How much charge puts OLi¹⁰⁺'s 2pπ level at −12.5?

An electron in ℝ³ has H = −½Δ − λ(8/r_A + 3/r_B) in atomic units, with A and B fixed 1 apart. 2pπ is the lowest level with axial angular momentum 1. We enclose the coupling λ at which its energy is −12.5.

Bounds are rounded outwards (lower ones down, upper ones up), and the denominator ⟨P·WP⟩ is rounded down. Gaps come from the printed bounds.

Put ξ = r_A+r_B, η = r_B−r_A and ψ = (x+iy)e^(−2.5ξ)P(ξ,η), with AB along z. Times 2r_Ar_B, the equation becomes LP = λWP, with W = 11ξ + 5η ≥ 6 and
LP = −(ξ²−1)(P_ξξ − 5P_ξ) − 4ξ(P_ξ − 2.5P) − (1−η²)(P_ηη − 6.25P) + 4ηP_η.
L is symmetric for the weight [(ξ²−1)(1−η²)]e^(−5ξ), under which ξ and η are independent, with ⟨ξ⟩ = 43/30, ⟨ξ²⟩ = 161/75, ⟨ξ³⟩ = 169/50, ⟨ξ⁴⟩ = 2111/375, ⟨η²⟩ = 1/5, ⟨η⁴⟩ = 3/35, ⟨η⁶⟩ = 1/21, ⟨η⁸⟩ = 1/33, ⟨η¹⁰⟩ = 3/143 and ⟨η¹²⟩ = 1/65.

λ is the lowest eigenvalue of this problem, and Temple's bound needs a floor ρ under the second. The values of 1/λ are the eigenvalues of the attraction relative to −½Δ + 12.5. For one charge Z they are (1/5)Z times 1/2 (once), 1/3, 1/4, …, from hydrogen's levels at m = 1. By Weyl's inequality, the sum's second is at most A's second plus B's first. So 1/λ₂ ≤ (8/5)(1/3) + (3/5)(1/2), and ρ = 6/5 will do. Adding the two top ones already gives λ ≥ 10/11.

L acts as
L(1) = 6.25 + 10ξ − 6.25η²,
L(η) = 10.25η + 10ξη − 6.25η³,
L(η²) = −2 + 16.25η² + 10ξη² − 6.25η⁴,
L(η³) = −6η + 24.25η³ + 10ξη³ − 6.25η⁵,
L(ξη⁴) = −12ξη² − 5η⁴ + 30.25ξη⁴ + 15ξ²η⁴ − 6.25ξη⁶,
so P = 3 + 5η + 6η² + 4η³ + ξη⁴ has LP = 6.75 + 30ξ + 27.25η + 50ξη + 78.75η² + 48ξη² + 65.75η³ + 40ξη³ − 42.5η⁴ + 30.25ξη⁴ − 25η⁵ + 15ξ²η⁴ − 6.25ξη⁶ and WP = 33ξ + 15η + 55ξη + 25η² + 66ξη² + 30η³ + 44ξη³ + 20η⁴ + 11ξ²η⁴ + 5ξη⁵.
Then ⟨P·LP⟩/⟨P·WP⟩ ≈ 606.451/558.317, the mean, is between 1.0862 and 1.0863, so λ ≤ 1.0863. The residual f = LP − 1.09WP is
6.75 − 5.97ξ + 10.9η − 9.95ξη + 51.5η² − 23.94ξη² + 33.05η³ − 7.96ξη³ − 64.3η⁴ + 30.25ξη⁴ − 25η⁵ + 3.01ξ²η⁴ − 5.45ξη⁵ − 6.25ξη⁶.
Averaged over η, f² is about 222.07 − 323.13ξ + 126.35ξ² − 5.2143ξ³ + 0.27455ξ⁴, and its exact coefficients give ⟨f²⟩ ≤ 14.1. The variance is at most ⟨f²/W⟩/⟨P·WP⟩, and W ≥ 6 puts that under 14.1/(6×558.317) ≤ 0.00421. Temple's bound, mean − variance/(ρ − mean), is λ ≥ 1.0862 − 0.00421/(6/5 − 1.0863) ≥ 1.049.

Goerisch's device recovers what W ≥ 6 wastes: for any polynomial w, ⟨f²/W⟩ ≤ 2⟨fw⟩ − ⟨Ww²⟩ + ⟨(f−Ww)²⟩/6. From 2.35 at w = 0, the best w of degrees (0,1) in ξ and η gives 2.15 (λ ≥ 1.0523), (1,2) gives 1.21 (λ ≥ 1.0671), (1,4) gives 0.844 (λ ≥ 1.0729), (2,6) gives 0.732 (λ ≥ 1.0746) and (4,8) gives 0.725 (λ ≥ 1.0747).

At w = 0, dropping any term but the 3 from 3 + 5η + 6η² + 4η³ + ξη⁴ leaves only λ ≤ 1.16 without 5η, [0.01, 1.13] without 6η², [0.75, 1.11] without 4η³ and [1.027, 1.088] without ξη⁴.

Lehmann's method maximizes Temple's bound over all P of given degrees in ξ and η, still with ρ = 6/5. The small w has the same degrees as P, and the large w, which the gap refers to, one more in ξ and two more in η. Each row raises whichever degree turns out to help more.
degrees | λ ≥ (small w) | λ ≥ (large w) | λ ≤ | gap/λ | time
(0,0) | none | none | 1.227 | – | 1 ms
(0,1) | 0.282 | 0.779 | 1.129 | 32% | 2 ms
(0,2) | 0.935 | 1.022 | 1.094 | 6.6% | 3 ms
(0,3) | 1.038 | 1.067 | 1.087 | 1.8% | 4 ms
(0,4) | 1.057 | 1.076 | 1.087 | 1.0% | 6 ms
(1,4) | 1.0819 | 1.0833 | 1.0846 | 0.12% | 20 ms
(1,5) | 1.08390 | 1.08425 | 1.08448 | 0.021% | 20 ms
(2,5) | 1.084299 | 1.084389 | 1.084460 | 0.0065% | 60 ms
(2,6) | 1.0844316 | 1.0844475 | 1.0844571 | 0.00089% | 80 ms

By scaling, charges 8 and 3 at the distance λ have the energy (−12.5)/λ². By the virial theorem, distance times energy falls as they part, so OLi¹⁰⁺ at 1 has 2pπ above (−12.5)/1.084447 ≥ −11.53.